Blume–Emery–Griffiths model on the pyrochlore lattice, with J₁, J₂, K₁ and D

The infinite pyrochlore lattice has sites (0,0,0), (1,1,0), (1,0,1), (0,1,1), repeated with periods (2,2,0), (2,0,2) and (0,2,2), with metric R² = x² + y² + z². Each site has a spin S = 0 or ±1, and H = Σ J SᵢSⱼ + Σ K Sᵢ²Sⱼ² + Σ D Sᵢ², counting each pair once, with couplings labelled by symmetry class.

class | R² | example | pairs per site
1 | 2 | (0,0,0) to (1,1,0) | 3
2 | 6 | (0,0,0) to (2,−1,1) | 6

Bound the ground-state energy per site, E₀, for (J₁, J₂, K₁, D) = (3, −2, −3, 2), (−6, 1, 2, −1), (−3, 1, −2, 1), (−5, 1, 1, 2), (4, 1, 2, −1), (4, −1, 1, 1) and (−8, 3, 8, −1).

With spatial averages Q = ⟨S²⟩, C = ⟨SᵢSⱼ⟩ and X = ⟨Sᵢ²Sⱼ²⟩, the energy per site is E = 3J₁C₁ + 6J₂C₂ + 3K₁X₁ + DQ. An inequality that holds in every state of a small cluster can be averaged over all the cluster's symmetry images. That makes it a linear constraint on these moments in any configuration, periodic or not. Below, a, b, c, … are the values on a cluster's sites, in order, and brackets give the classes of their pairs. Each step adds a constraint that the last optimum violates, and minimizes E again. The steps were picked from a wider search, with the final certificate known.

For (3, −2, −3, 2), E = 2Q + 9C₁ − 12C₂ − 9X₁. Term by term, E ≥ −30 at the moments (Q, C₁, C₂, X₁) = (0, −1, 1, 1).
On the pair a (0,0,0), b (2,−1,1) [in class 2], the integer N = b−a has ⟨N⟩ = 0 and ⟨N²⟩ = 2Q − 2C₂, so N(N−1) ≥ 0 gives L₁ = Q − C₂ ≥ 0. It was −1 at the last optimum; now linear programming gives E ≥ −28 at (1, −1, 1, 1).
On the triangle a (0,0,0), b (1,1,0), c (2,−1,1) [ab in class 1; ac, bc in 2], (a+b−2c)(a+b−2c−1) ≥ 0 gives L₂ = 3Q + C₁ − 4C₂ ≥ 0. It was −2; now E ≥ −22 at (1, −1, 1/2, 1).
On the sites of L₂, a² + b² + ab − ac − bc − a²b² ≥ 0 in all 3³ states, so L₃ = 2Q + C₁ − 2C₂ − X₁ ≥ 0. It was −1; now E ≥ −16 at (1, −1, 0, 1).
On (0,0,0), (1,1,0), (1,0,1) [all pairs in class 1], 2a² + 2b² + 2c² + 3ab + 3ac + 3bc − a²b² − a²c² − b²c² ≥ 0 in all 3³ states, so L₄ = 2Q + 3C₁ − X₁ ≥ 0. It was −2; now E ≥ −14 at (1, −1/3, 1/3, 1).
The certificate is E + 14 = 6L₃ + L₄ + 12(1 − Q) + 2(1 − X₁), in which no term is negative. From above, a search of periodic cells suggests S = −1 where 2x + y ≡ 0, 3 mod 4; otherwise S = +1 (8-site cell). Per cell SᵢSⱼ sums to −8 over 24 and 16 over 48 pairs, which matches the optimum, so E₀ = −14.
Relative to the ordering energy (a uniformly random configuration’s energy minus this one’s), −8/3 + 14 = 34/3, the gap went 141%, 124%, 71%, 18%, 0, and dropping one constraint reopens it to 35% (L₃) or 18% (L₄). For general couplings the multipliers are −3J₂ on L₃, J₁ + J₂ on L₄, 2J₁ − 4J₂ − D on (1 − Q) and 2J₂ − J₁ − 3K₁ on (1 − X₁). Varying K₁ alone, the proof holds for K₁ ≤ −7/3.

For (−6, 1, 2, −1), E = −Q − 18C₁ + 6C₂ + 6X₁. With L₁ to L₄, E ≥ −25 at (1, 1, −1, 0).
On (0,0,0), (1,1,0) [in class 1], −ab + a²b² ≥ 0 in all 3² states, so L₅ = −C₁ + X₁ ≥ 0. It was −1; now E ≥ −19 at (1, 1, −1, 1).
On (−1,−1,0), (0,0,0), (1,0,1) [ab, bc in 1; ac in 2], (2b−a−c)(2b−a−c−1) ≥ 0 gives L₆ = 3Q − 4C₁ + C₂ ≥ 0. It was −2; now E ≥ −13 at (1, 1/2, −1, 1/2).
On the sites of L₅, −a² − b² + a²b² ≥ −1 in all 3² states, so L₇ = 1 − 2Q + X₁ ≥ 0. It was −1/2; now E ≥ −10 at (1, 1/2, −1, 1).
On the sites of L₆, a² + 2b² + c² − 2ab + 2ac − 2bc − a²b² − b²c² ≥ 0 in all 3³ states, so L₈ = 2Q − 2C₁ + C₂ − X₁ ≥ 0. It was −1; now E ≥ −7 at (1, 1, 1, 1).
The certificate is E + 7 = 6L₅ + 6L₇ + 6L₈ + (1 − Q). Take S = −1 everywhere. Per cell SᵢSⱼ sums to 12 over 12 and 24 over 24 pairs, which matches the optimum, so E₀ = −7.
Relative to the ordering energy, 2 + 7 = 9, the gap went 200%, 133%, 67%, 33%, 0, and dropping one constraint reopens it to 11% (L₅), 44% (L₇) or 33% (L₈). As C₂ = 1 − 2L₅ + 3L₇ + L₈ − 4(1 − Q), and C₂ ≤ 1 always, any configuration within ε of E₀ has 1 − 4ε ≤ C₂ ≤ 1.

For (−3, 1, −2, 1), E = Q − 9C₁ + 6C₂ − 6X₁. With L₁ to L₈, E ≥ −11 at (1, 0, −1, 1).
On (2,2,0), (1,0,1), (3,1,2) [all pairs in class 2], ab + ac + bc ≥ −1 in all 3³ states, so L₉ = 1 + 3C₂ ≥ 0. It was −2; now E ≥ −10 at (1, 1/3, −1/3, 1).
The certificate is E + 10 = (9/2)L₈ + (1/2)L₉ + 8(1 − Q) + (3/2)(1 − X₁). Take S = −1 where y ≡ 0, 3 mod 4; otherwise S = +1 (8-site cell). Per cell SᵢSⱼ sums to 8 over 24 and −16 over 48 pairs, which matches the optimum, so E₀ = −10.
Relative to the ordering energy, −2 + 10 = 8, the gap went 13%, 0, and dropping one constraint reopens it to 38% (L₈) or 13% (L₉). The simpler choice of S = −1 everywhere has moments (1, 1, 1, 1), so the certificate's nonzero term is L₉ = 4, and it lies (1/2)·4 = 2 above the lower bound.

For (−5, 1, 1, 2), E = 2Q − 15C₁ + 6C₂ + 3X₁. With L₁ to L₉, E ≥ −14/3 at (2/3, 1/3, −1/3, 1/3).
On the tetrahedron a (−1,−1,0), b (0,0,0), c (1,0,1), d (0,1,1), add these lines, whose means follow the arrows:
  2(a² + b²) → 4Q
  cd − 2(bc + bd) − 3ab → −6C₁
  2(ac + ad) → 4C₂
  c²d² − a²b² → 0, in class 1
Over 3⁴ states the least sum is 0, so L₁₀ = 2Q − 3C₁ + 2C₂ ≥ 0. It was −1/3; now E ≥ −9/2 at (3/4, 1/2, 0, 1/2).
The certificate is E + 9/2 = (7/2)L₅ + (9/2)L₇ + 5L₈ + (1/2)L₁₀. Take S = 0 where x + y − z ≡ 2, 6 mod 8; S = −1 for 0; otherwise S = +1 (8-site cell). Per cell SᵢSⱼ sums to 12 over 24 and 0 over 48 pairs, which matches the optimum, so E₀ = −9/2.
Relative to the ordering energy, 8/3 + 9/2 = 43/6, the gap went 2.3%, 0, and dropping one constraint reopens it to 7.0% (L₅), 21% (L₇), 18% (L₈) or 2.3% (L₁₀). For general couplings the multipliers are (6K₁ + D − 6J₁ − 24J₂)/4 on L₅, (−6J₁ − 6K₁ − 3D)/4 on L₇, (−6J₁ − 12J₂ − 6K₁ − D)/2 on L₈ and (6J₁ + 24J₂ + 6K₁ + D)/4 on L₁₀. Varying J₂ alone, the proof holds for 11/12 ≤ J₂ ≤ 19/12. Below 11/12 the structure is beaten by S = −1 everywhere, with moments (1, 1, 1, 1).

For (4, 1, 2, −1), E = −Q + 12C₁ + 6C₂ + 6X₁. With L₁ to L₁₀, E ≥ −13/2 at (1/2, −1/3, −1/3, 0).
On the sites of L₅, ab + a²b² ≥ 0 in all 3² states, so L₁₁ = C₁ + X₁ ≥ 0. It was −1/3; now E ≥ −14/3 at (2/3, −1/3, −1/3, 1/3).
On the tetrahedron a (−1,−1,0), b (0,0,0), c (1,0,1), d (0,1,1) [ab, bc, bd, cd in 1; ac, ad in 2], a² + c² + d² + ab + 2ac + 2ad + bc + bd + 2cd ≥ 0 in all 3⁴ states, so L₁₂ = 3Q + 5C₁ + 4C₂ ≥ 0. It was −1; now E ≥ −19/6 at (2/3, −1/3, −1/12, 1/3).
On the regular tetrahedron a (0,0,0), b (1,1,0), c (1,0,1), d (0,1,1), add:
  −2(a² + b² + c² + d²) → −8Q
  ab + ac + ad + bc + bd + cd → 6C₁
  a²b² + a²c² + a²d² + b²c² + b²d² + c²d² → 6X₁
Over 3⁴ states the least sum is −4, so L₁₃ = 2 − 4Q + 3C₁ + 3X₁ ≥ 0. It was −2/3; now E ≥ −27/10 at (1/2, −1/30, −1/3, 1/30).
On the sites of L₄, −a² − b² − c² + a²b² + a²c² + b²c² ≥ −1 in all 3³ states, so L₁₄ = 1 − 3Q + 3X₁ ≥ 0. It was −2/5; now E ≥ −5/2 at (1/2, −1/6, −1/6, 1/6).
The certificate is E + 5/2 = (3/2)L₁₁ + (3/2)L₁₂ + L₁₃ + (1/2)L₁₄. Take S = −1 at (0,0,0); S = +1 at (1,0,1); otherwise S = 0, with periods (2,2,0), (2,0,2), (0,2,2) (4-site cell). Per cell SᵢSⱼ sums to −2 over 12 and −4 over 24 pairs, which matches the optimum, so E₀ = −5/2.
Relative to the ordering energy, 2 + 5/2 = 9/2, the gap went 89%, 48%, 15%, 4.4%, 0, and dropping one constraint reopens it to 7.4% (L₁₁), 33% (L₁₂), 15% (L₁₃) or 4.4% (L₁₄). As C₂ = −1/6 − (7/8)L₁₁ + (1/4)L₁₂ − (1/8)L₁₃ + (5/12)L₁₄, any configuration within ε of E₀ has −1/6 − (7/12)ε ≤ C₂ ≤ −1/6 + (5/6)ε.

For (4, −1, 1, 1), E = Q + 12C₁ − 6C₂ + 3X₁. With L₁ to L₁₄, E ≥ −13/4 at (1/2, −1/4, 1/4, 1/4).
On the sites of L₁₃, add:
  a² + b² + c² + d² → 4Q
  2(ab + ac + ad + bc + bd + cd) → 12C₁
Over 3⁴ states the least sum is 0, so L₁₅ = Q + 3C₁ ≥ 0. It was −1/4; now E ≥ −3 at (1/2, −1/6, 1/3, 1/6).
On a (1,1,0), b (2,2,0), c (1,0,1), d (0,1,1), e (3,2,1), f (2,3,1), g (2,0,2), k (3,1,2), l (2,1,3), add:
  4(a² + b² + c² + d² + e² + f² + g² + k² + l²) → 36Q
  7(ad + bf + cd + ef + gl + kl) + 4(ac + be + gk) − 8(ab + cg + ek) → 30C₁
  −4(ae + ag + bc + bk + ck + eg) − 7(af + bd + cl + dg + el + fk) → −66C₂
  4(ak + bg + ce) − 4(df + dl + fl) → 0, in a further class 3, with R² = 8
Over 3⁹ states the least sum is 0, so L₁₆ = 6Q + 5C₁ − 11C₂ ≥ 0. It was −3/2; now E ≥ −30/13 at (11/13, −11/39, 1/3, 29/39).
On a cluster of 9 sites, optimized weights (not listed), checked on all 3⁹ states, give L₁₇ = 1 + 48Q + 37C₁ − 68C₂ − 12X₁ ≥ 0. It was −16/39; now E ≥ −842/367 at (297/367, −99/367, 117/367, 751/1101).
The certificate is E + 842/367 = (415/367)L₁₃ + (695/367)L₁₅ + (126/367)L₁₆ + (12/367)L₁₇. Take S = −1 at (0,1,−3), (1,3,−2), (2,1,−1), (0,0,0), (−3,1,0), (3,3,0), (1,0,1), (4,1,1), (−2,3,1), (−1,1,2), (5,3,2), (3,0,3), (0,3,3), (4,0,4), (1,1,4), (2,3,5); S = +1 at (1,1,−4), (3,1,−2), (0,2,−2), (−1,0,−1), (1,1,0), (5,1,0), (−2,2,0), (−4,1,1), (0,1,1), (3,2,1), (2,0,2), (−2,1,3), (1,2,3), (4,3,3), (3,3,4), (0,1,5); otherwise S = 0, with periods (0,4,0), (8,2,−2), (6,0,6) (60-site cell). Per cell SᵢSⱼ sums to −32 over 180 and 68 over 360 pairs, and the moments are (8/15, −8/45, 17/90, 2/9), so −842/367 ≤ E₀ ≤ −31/15. The gap, (126/367)·(7/30) + (12/367)·(203/45) = 1253/5505, comes from L₁₆ = 7/30 and L₁₇ = 203/45. The search did not close it.
Relative to the ordering energy, 2 + 31/15 = 61/15, the gap went 29%, 23%, 5.9%, 5.6%, and dropping one constraint widens it to 13% (L₁₃), 16% (L₁₅), 10% (L₁₆) or 5.9% (L₁₇). The simpler choice of S = −1 where 2x + y ≡ 0, 3 mod 4; otherwise S = +1 (8-site cell) has moments (1, −1/3, 1/3, 1), so the certificate's nonzero terms are L₁₆ = 2/3 and L₁₇ = 2, and it lies (126/367)·(2/3) + (12/367)·2 = 108/367 above the lower bound.

For (−8, 3, 8, −1), E = −Q − 24C₁ + 18C₂ + 24X₁. With L₁ to L₁₇, E ≥ −91/15 at (11/30, 1/30, −19/60, 1/30).
On a cluster of 9 sites, optimized weights (not listed), checked on all 3⁹ states, give L₁₈ = 4 + 15Q − 30C₁ + 48C₂ + 12X₁ ≥ 0. It was −63/10; now E ≥ −89/24 at (1/3, 0, −3/16, 0).
On the sites of L₁₃, add:
  −(a² + b² + c² + d²) → −4Q
  a²b² + a²c² + a²d² + b²c² + b²d² + c²d² → 6X₁
Over 3⁴ states the least sum is −1, so L₁₉ = 1 − 4Q + 6X₁ ≥ 0. It was −1/3; now E ≥ −59/16 at (1/2, 1/6, −17/96, 1/6).
The certificate is E + 59/16 = (51/4)L₅ + (17/8)L₁₄ + (3/8)L₁₈ + (1/16)L₁₉. Take S = −1 where y ≡ 0 mod 4; S = +1 for 2; otherwise S = 0 (8-site cell). Per cell SᵢSⱼ sums to 4 over 24 and −8 over 48 pairs, and the moments are (1/2, 1/6, −1/6, 1/6), so −59/16 ≤ E₀ ≤ −7/2. The gap, (3/8)·(1/2) = 3/16, comes from L₁₈ = 1/2. The search did not close it.
Relative to the ordering energy, 10 + 7/2 = 27/2, the gap went 19%, 1.5%, 1.4%, and dropping one constraint widens it to 9.3% (L₅), 3.4% (L₁₄), 12% (L₁₈) or 1.5% (L₁₉). The simpler choice of S = 0 everywhere has moments (0, 0, 0, 0), so the certificate's nonzero terms are L₁₄ = 1, L₁₈ = 4 and L₁₉ = 1, and it lies (17/8)·1 + (3/8)·4 + (1/16)·1 = 59/16 above the lower bound.

The searches whose results were kept took 3 s.